H₆⁵⁺ as a chain of three pairs: a two-sided bound from Temple's inequality, with the next level bounded by Sturmians

An electron moves around these fixed nuclei, with positions (x, y, z) in bohr:
  1: charge 1 at (0, 0, −1.74)
  2: charge 1 at (0, 0, −1.14)
  3: charge 1 at (0, 0, −0.3)
  4: charge 1 at (0, 0, 0.3)
  5: charge 1 at (0, 0, 1.14)
  6: charge 1 at (0, 0, 1.74)
E is the ground-state energy. In atomic units, without the constant repulsion between the nuclei, H = −∇²/2 + V, where V is the sum over the nuclei of −(charge)/(distance from the nucleus). Write Δ for ∇².
A variational calculation with many Gaussians gives E ≈ −4.6894 (computed). It guides the search, but the proof does not rely on it. The task is to bound E from both sides, without a basis set. Proved bounds are rounded outwards at each step, and the window comes from the printed bounds.

Let E₁ be the next level among states that are even in x, y and z, as the lowest one is. On these states (H − E)(H − E₁) ≥ 0, as no level lies between. For a trial state with mean ⟨H⟩ < E₁ and variance σ² = ⟨H²⟩ − ⟨H⟩², that gives
  ⟨H⟩ − σ²/(E₁ − ⟨H⟩) ≤ E ≤ ⟨H⟩ (Temple's inequality).
E₁ may be replaced by a proved lower bound that is still above ⟨H⟩, but not by a variational estimate, which is too high. So first bound E₁ from below.

Let T = (k² − ∇²)/2. By the Birman–Schwinger principle, H has as many levels below −k²/2 as −kT⁻¹V has eigenvalues above k. For one nucleus of charge Z, that operator's eigenvalues are Z/n, and its eigenfunctions are the Sturmians of shell n, which are hydrogen-like orbitals that all have the exponent k. Keep the shells n ≤ N on each nucleus, and raise its other eigenvalues to Z/(N + 1). In the inner product ⟨f|T|g⟩, that gives
  −kT⁻¹V ≤ C + F,
where the number C is the sum of Z/(N + 1) over the nuclei, and F is the sum of Z(1/n − 1/(N + 1)) times the projection on each shell that is kept. F has finite rank, so its eigenvalues are those of a small matrix of the Sturmians' overlaps. These are polynomials times exponentials, such as (1 + kR) exp(−kR) for two 1s Sturmians a distance R apart. If C plus F's second largest eigenvalue on these states is at most k, then E₁ ≥ −k²/2. Each step tries one more shell on each group of nuclei, up to N = 3, and keeps the best if it gains enough. Here are the smallest such k, rounded up, as shells are added, where N is listed for the groups of nuclei {1, 6}, {2, 5} and {3, 4}:
  N | size of the matrix | C | k | F's two largest eigenvalues | −k²/2, rounded down
  1, 1, 1 | 3 | 3.000 | 3.6 | 0.783, 0.595 | −6.48
  2, 1, 1 | 5 | 2.667 | 3.34 | 0.925, 0.666 | −5.58 (kept)
  1, 2, 1 | 5 | 2.667 | 3.38 | 0.945, 0.704 | −5.72
  1, 1, 2 | 5 | 2.667 | 3.36 | 1.057, 0.689 | −5.65
  3, 1, 1 | 9 | 2.500 | 3.22 | 1.023, 0.717 | −5.19
  2, 2, 1 | 7 | 2.333 | 3.12 | 1.114, 0.783 | −4.87 (kept)
  2, 1, 2 | 7 | 2.333 | 3.14 | 1.156, 0.803 | −4.93
  3, 2, 1 | 11 | 2.167 | 3.02 | 1.219, 0.849 | −4.57
  2, 3, 1 | 11 | 2.167 | 3.04 | 1.234, 0.872 | −4.63
  2, 2, 2 | 9 | 2.000 | 2.93 | 1.363, 0.926 | −4.30 (kept)
  3, 2, 2 | 13 | 1.833 | 2.83 | 1.483, 0.988 | −4.01 (kept)
  2, 3, 2 | 13 | 1.833 | 2.84 | 1.518, 1.004 | −4.04
  2, 2, 3 | 13 | 1.833 | 2.85 | 1.547, 1.014 | −4.07
  3, 3, 2 | 17 | 1.667 | 2.74 | 1.647, 1.069 | −3.76 (kept)
  3, 2, 3 | 17 | 1.667 | 2.75 | 1.673, 1.076 | −3.79
  3, 3, 3 | 21 | 1.500 | 2.66 | 1.844, 1.159 | −3.54 (kept)
At k = 2.66, the condition was verified in interval arithmetic, which proves E₁ ≥ −3.54.

Terms that are alike share a coefficient, and are written as sums:
  Σ is over all the nuclei
  Σ_A is over nuclei 1 and 6
  Σ_B is over nuclei 2 and 5
  Σ_C is over nuclei 3 and 4
  Σ_K is over the pairs (1, 2) and (6, 5), 0.60 apart
  Σ_L is over the pair (3, 4), 0.60 apart
  Σ_M is over the pairs (2, 3) and (5, 4), 0.84 apart
Inside a sum, a is the electron's distance from the first nucleus and b from the second. So |∇a| = 1 and Δa = 2/a, and c = ∇a·∇b is the cosine of the angle between the directions to the two nuclei. Also r² = x² + y² + z².

Now take ψ = P, with P a combination of Slater-like functions, so that Hψ = VP − ΔP/2. The variance is the mean square of Hψ/ψ − ⟨H⟩, the deviation of the local energy. The tables of regions show where that is large, but do not steer the search. Each round scans a fixed list of functions, with exponents and constants sized from the variational calculation, skipping any that are nearly combinations of those in use. Of the candidates that do not raise ⟨H⟩ too far, it keeps the one that gives the least σ². The others shown are sampled afterwards, favouring a low σ² or ⟨H⟩ but leaving out near-ties with the one kept. These rounds are only computed, and the last state is then treated rigorously.

Using the computed E, draw an exponent at random near 0.9√(−2E), and round it. Start with equal orbitals on all the nuclei, P = Σ(exp(−2.8a)).
Then ⟨H⟩ ≈ −4.24 and σ² ≈ 7.5. Temple's correction is about 7.5/0.70 ≈ 11.

Round 1. The variance comes from these regions:
  region | probability | share of σ² | mean deviation there
  within 0.2 of nucleus 1 or 6 | 3% | 36% | 7
  within 0.2 of nucleus 2 or 5 | 3% | 26% | 5
  within 0.2 of nucleus 3 or 4 | 3% | 23% | 4
  in between | 85% | 14% | −0.5
  over 1 from every nucleus | 6% | 1% | −1.0
Some of the candidates have these Laplacians:
  f = Σ_L((a − b) exp(−2.8a) + (b − a) exp(−2.8b)), Δf = Σ_L((2/a − 2/b − 11.2 + 5.6b/a + 7.84a − 7.84b + 5.6c) exp(−2.8a) + (−2/a + 2/b − 11.2 + 5.6a/b − 7.84a + 7.84b + 5.6c) exp(−2.8b)).
  f = Σ_C(exp(−2.8a)/(2 + a)), Δf = Σ_C((−5.6/(a(2 + a)) + 7.84/(2 + a) − 2/(a(2 + a)²) + 5.6/(2 + a)² + 2/(2 + a)³) exp(−2.8a)).
  f = exp(−4√(2 + r²)), Δf = (16r²/(2 + r²) + 4r²/((2 + r²)√(2 + r²)) − 12/√(2 + r²)) exp(−4√(2 + r²)).
  f = Σ_A(exp(−2.8a)/(1 + a)), Δf = Σ_A((−5.6/(a(1 + a)) + 7.84/(1 + a) − 2/(a(1 + a)²) + 5.6/(1 + a)² + 2/(1 + a)³) exp(−2.8a)).
  f = Σ_M((a + b) exp(−1.4a − 1.4b)), Δf = Σ_M((2/a − 2.8(a + b)/a + 2/b − 2.8(a + b)/b − 5.6(1 + c) + 3.92(1 + c)(a + b)) exp(−1.4a − 1.4b)).
  f = Σ_L((a + b) exp(−1.4a − 1.4b)), Δf = Σ_L((2/a − 2.8(a + b)/a + 2/b − 2.8(a + b)/b − 5.6(1 + c) + 3.92(1 + c)(a + b)) exp(−1.4a − 1.4b)).
With the coefficients that minimize σ² for each of the 90 candidates, the results include:
  function | its coefficient | ⟨H⟩ | σ²
  Σ_L((a − b) exp(−2.8a) + (b − a) exp(−2.8b)) | 0.52 | −4.218 | 6.51
  Σ_C(exp(−2.8a)/(2 + a)) | −0.47 | −4.172 | 7.30
  exp(−4√(2 + r²)) | 730 | −4.605 | 0.872
  Σ_A(exp(−2.8a)/(1 + a)) | −0.49 | −4.393 | 5.81
  Σ_M((a + b) exp(−1.4a − 1.4b)) | 4.9 | −4.608 | 0.358
  Σ_L((a + b) exp(−1.4a − 1.4b)) | 6.1 | −4.624 | 0.871
Keep Σ_M((a + b) exp(−1.4a − 1.4b)). Rounded, P = Σ(exp(−2.8a)) + 5 Σ_M((a + b) exp(−1.4a − 1.4b)).
Then ⟨H⟩ ≈ −4.61 and σ² ≈ 0.36. Temple's correction is about 0.36/1.1 ≈ 0.33.

Round 2. The variance comes from these regions:
  region | probability | share of σ² | mean deviation there
  within 0.2 of nucleus 1 or 6 | 1% | 19% | 2.0
  within 0.2 of nucleus 2 or 5 | 1% | 3% | within ±0.05
  within 0.2 of nucleus 3 or 4 | 2% | 13% | −1.4
  in between | 79% | 56% | −0.1
  over 1 from every nucleus | 17% | 9% | 0.43
Some of the candidates have these Laplacians:
  f = Σ_L(exp(−1.4a − 1.4b)), Δf = Σ_L((−2.8/a − 2.8/b + 3.92(1 + c)) exp(−1.4a − 1.4b)).
  f = Σ_B(exp(−2.8a)), Δf = Σ_B((7.84 − 5.6/a) exp(−2.8a)).
  f = Σ_A(a exp(−4a)), Δf = Σ_A((2/a − 16 + 16a) exp(−4a)).
  f = Σ_M(exp(−0.56a − 2.24b)), Δf = Σ_M((−1.12/a − 4.48/b + 0.3136(17 + 8c)) exp(−0.56a − 2.24b)).
With the coefficients that minimize σ² for each of the 89 candidates, the results include:
  function | its coefficient | ⟨H⟩ | σ²
  Σ_L(exp(−1.4a − 1.4b)) | 4.0 | −4.659 | 0.213
  Σ_B(exp(−2.8a)) | no gain (meaning under about 1%)
  Σ_A(a exp(−4a)) | 1.1 | −4.598 | 0.301
  Σ_L((a − b) exp(−2.8a) + (b − a) exp(−2.8b)) | −0.34 | −4.610 | 0.336
  Σ_M(exp(−0.56a − 2.24b)) | 2.6 | −4.657 | 0.190
Keep Σ_M(exp(−0.56a − 2.24b)). Rounded, P = Σ(exp(−2.8a)) + 7 Σ_M((a + b) exp(−1.4a − 1.4b)) + 3 Σ_M(exp(−0.56a − 2.24b)).
Then ⟨H⟩ ≈ −4.66 and σ² ≈ 0.19. Temple's correction is about 0.19/1.1 ≈ 0.17.

Round 3. The variance comes from these regions:
  region | probability | share of σ² | mean deviation there
  within 0.2 of nucleus 1 or 6 | under 0.5% | 5% | 0.5
  within 0.2 of nucleus 2 or 5 | 1% | 9% | −1.0
  within 0.2 of nucleus 3 or 4 | 3% | 14% | 0.1
  in between | 80% | 59% | −0.06
  over 1 from every nucleus | 16% | 13% | 0.39
Some of the candidates have these Laplacians:
  f = Σ_L((a − b)² exp(−1.4a − 1.4b)), Δf = Σ_L((4(a − b)/a − 2.8(a − b)²/a − 4(a − b)/b − 2.8(a − b)²/b + 4(1 − c) + 3.92(1 + c)(a − b)²) exp(−1.4a − 1.4b)).
  f = Σ_K((a − b) exp(−2.8a)), Δf = Σ_K((2/a − 2/b − 11.2 + 5.6b/a + 7.84a − 7.84b + 5.6c) exp(−2.8a)).
  f = exp(−4√(0.5 + r²)), Δf = (16r²/(0.5 + r²) + 4r²/((0.5 + r²)√(0.5 + r²)) − 12/√(0.5 + r²)) exp(−4√(0.5 + r²)).
  f = Σ_B(a³ exp(−2.8a)), Δf = Σ_B((12a − 22.4a² + 7.84a³) exp(−2.8a)).
With the coefficients that minimize σ² for each of the 88 candidates, the results include:
  function | its coefficient | ⟨H⟩ | σ²
  Σ_L((a − b)² exp(−1.4a − 1.4b)) | −7.2 | −4.682 | 0.0637
  Σ_K((a − b) exp(−2.8a)) | 0.40 | −4.656 | 0.166
  exp(−4√(0.5 + r²)) | 25 | −4.679 | 0.0893
  Σ_L((a − b) exp(−2.8a) + (b − a) exp(−2.8b)) | 2.2 | −4.682 | 0.0669
  Σ_B(a³ exp(−2.8a)) | −1.1 | −4.667 | 0.169
Keep Σ_L((a − b)² exp(−1.4a − 1.4b)). Rounded, P = Σ(exp(−2.8a)) + 5 Σ_M((a + b) exp(−1.4a − 1.4b)) + 6.6 Σ_M(exp(−0.56a − 2.24b)) − 7 Σ_L((a − b)² exp(−1.4a − 1.4b)).
Then ⟨H⟩ ≈ −4.683 and σ² ≈ 0.065. Temple's correction is about 0.065/1.1 ≈ 0.059.

Round 4. The variance comes from these regions:
  region | probability | share of σ² | mean deviation there
  within 0.2 of nucleus 1 or 6 | under 0.5% | 22% | 1.0
  within 0.2 of nucleus 2 or 5 | 1% | 12% | −0.8
  within 0.2 of nucleus 3 or 4 | 4% | 6% | 0.28
  in between | 82% | 50% | −0.04
  over 1 from every nucleus | 13% | 10% | 0.19
Some of the candidates have these Laplacians:
  f = Σ_B(a² exp(−2.8a)), Δf = Σ_B((6 − 16.8a + 7.84a²) exp(−2.8a)).
  f = Σ_K((b² − a²) exp(−4b)), Δf = Σ_K((8a²/b − 24b − 16a² + 16ac + 16b²) exp(−4b)).
  f = z² exp(−2.8√(2 + r²))/(2 + r²), Δf = (2/(2 + r²) − 19.6z²/((2 + r²)√(2 + r²)) − 14z²/(2 + r²)² + 7.84r²z²/(2 + r²)² + 14r²z²/((2 + r²)²√(2 + r²)) + 8r²z²/(2 + r²)³) exp(−2.8√(2 + r²)).
  f = Σ_C(exp(−4a)), Δf = Σ_C((16 − 8/a) exp(−4a)).
  f = Σ_M(exp(−2.24a − 0.56b)), Δf = Σ_M((−4.48/a − 1.12/b + 0.3136(17 + 8c)) exp(−2.24a − 0.56b)).
With the coefficients that minimize σ² for each of the 87 candidates, the results include:
  function | its coefficient | ⟨H⟩ | σ²
  Σ_B(a² exp(−2.8a)) | −2.5 | −4.6867 | 0.0374
  Σ_K((b² − a²) exp(−4b)) | −0.59 | −4.6824 | 0.0545
  z² exp(−2.8√(2 + r²))/(2 + r²) | −53 | −4.6814 | 0.0609
  Σ_C(exp(−4a)) | −0.38 | −4.6835 | 0.0596
  Σ_M(exp(−2.24a − 0.56b)) | 1.2 | −4.6846 | 0.0392
  Σ_K((a − b) exp(−2.8a)) | 0.45 | −4.6848 | 0.0365
Keep Σ_K((a − b) exp(−2.8a)). Rounded, P = Σ(exp(−2.8a)) + 4 Σ_M((a + b) exp(−1.4a − 1.4b)) + 5 Σ_M(exp(−0.56a − 2.24b)) − 6 Σ_L((a − b)² exp(−1.4a − 1.4b)) + 0.5 Σ_K((a − b) exp(−2.8a)).
Then ⟨H⟩ ≈ −4.685 and σ² ≈ 0.037. Temple's correction is about 0.037/1.1 ≈ 0.034.

Round 5. The variance comes from these regions:
  region | probability | share of σ² | mean deviation there
  within 0.2 of nucleus 1 or 6 | under 0.5% | 1% | −0.36
  within 0.2 of nucleus 2 or 5 | 1% | 11% | −0.1
  within 0.2 of nucleus 3 or 4 | 4% | 6% | 0.17
  in between | 82% | 65% | −0.03
  over 1 from every nucleus | 13% | 17% | 0.18
Some of the candidates have these Laplacians:
  f = Σ_M(exp(−2.8a)/(1 + b)), Δf = Σ_M((−5.6/(a(1 + b)) + 7.84/(1 + b) − 2/(b(1 + b)²) + 5.6c/(1 + b)² + 2/(1 + b)³) exp(−2.8a)).
  f = Σ_L(exp(−2a − 2b)), Δf = Σ_L((−4/a − 4/b + 8 + 8c) exp(−2a − 2b)).
  f = Σ_L(ab exp(−2a − 2b)), Δf = Σ_L((2a/b + 2b/a − 8a − 8b + 2c + 8ab − 4ac − 4bc + 8abc) exp(−2a − 2b)).
With the coefficients that minimize σ² for each of the 86 candidates, the results include:
  function | its coefficient | ⟨H⟩ | σ²
  Σ_B(a² exp(−2.8a)) | −1.5 | −4.6876 | 0.0231
  Σ_M(exp(−2.8a)/(1 + b)) | 0.34 | −4.6850 | 0.0347
  Σ_L(exp(−2a − 2b)) | −1.4 | −4.6868 | 0.0238
  Σ_L(ab exp(−2a − 2b)) | 6.5 | −4.6871 | 0.0218
Keep Σ_L(ab exp(−2a − 2b)). Rounded, P = Σ(exp(−2.8a)) + 3.2 Σ_M((a + b) exp(−1.4a − 1.4b)) + 4.9 Σ_M(exp(−0.56a − 2.24b)) − 4.4 Σ_L((a − b)² exp(−1.4a − 1.4b)) + 0.5 Σ_K((a − b) exp(−2.8a)) + 6.5 Σ_L(ab exp(−2a − 2b)).
Then ⟨H⟩ ≈ −4.687 and σ² ≈ 0.022. Temple's correction is about 0.022/1.1 ≈ 0.020.
One more round still finds a gain, but only five rounds were planned, so stop here.

For the last state kept, integration with interval arithmetic on boxes, with separate bounds at the nuclei and far away, gives −4.6880 ≤ ⟨H⟩ ≤ −4.6863 and σ² ≤ 0.0222. Temple's correction is at most 0.0222/1.14 ≤ 0.0195, which proves −4.7075 ≤ E ≤ −4.6863, a window of 0.021.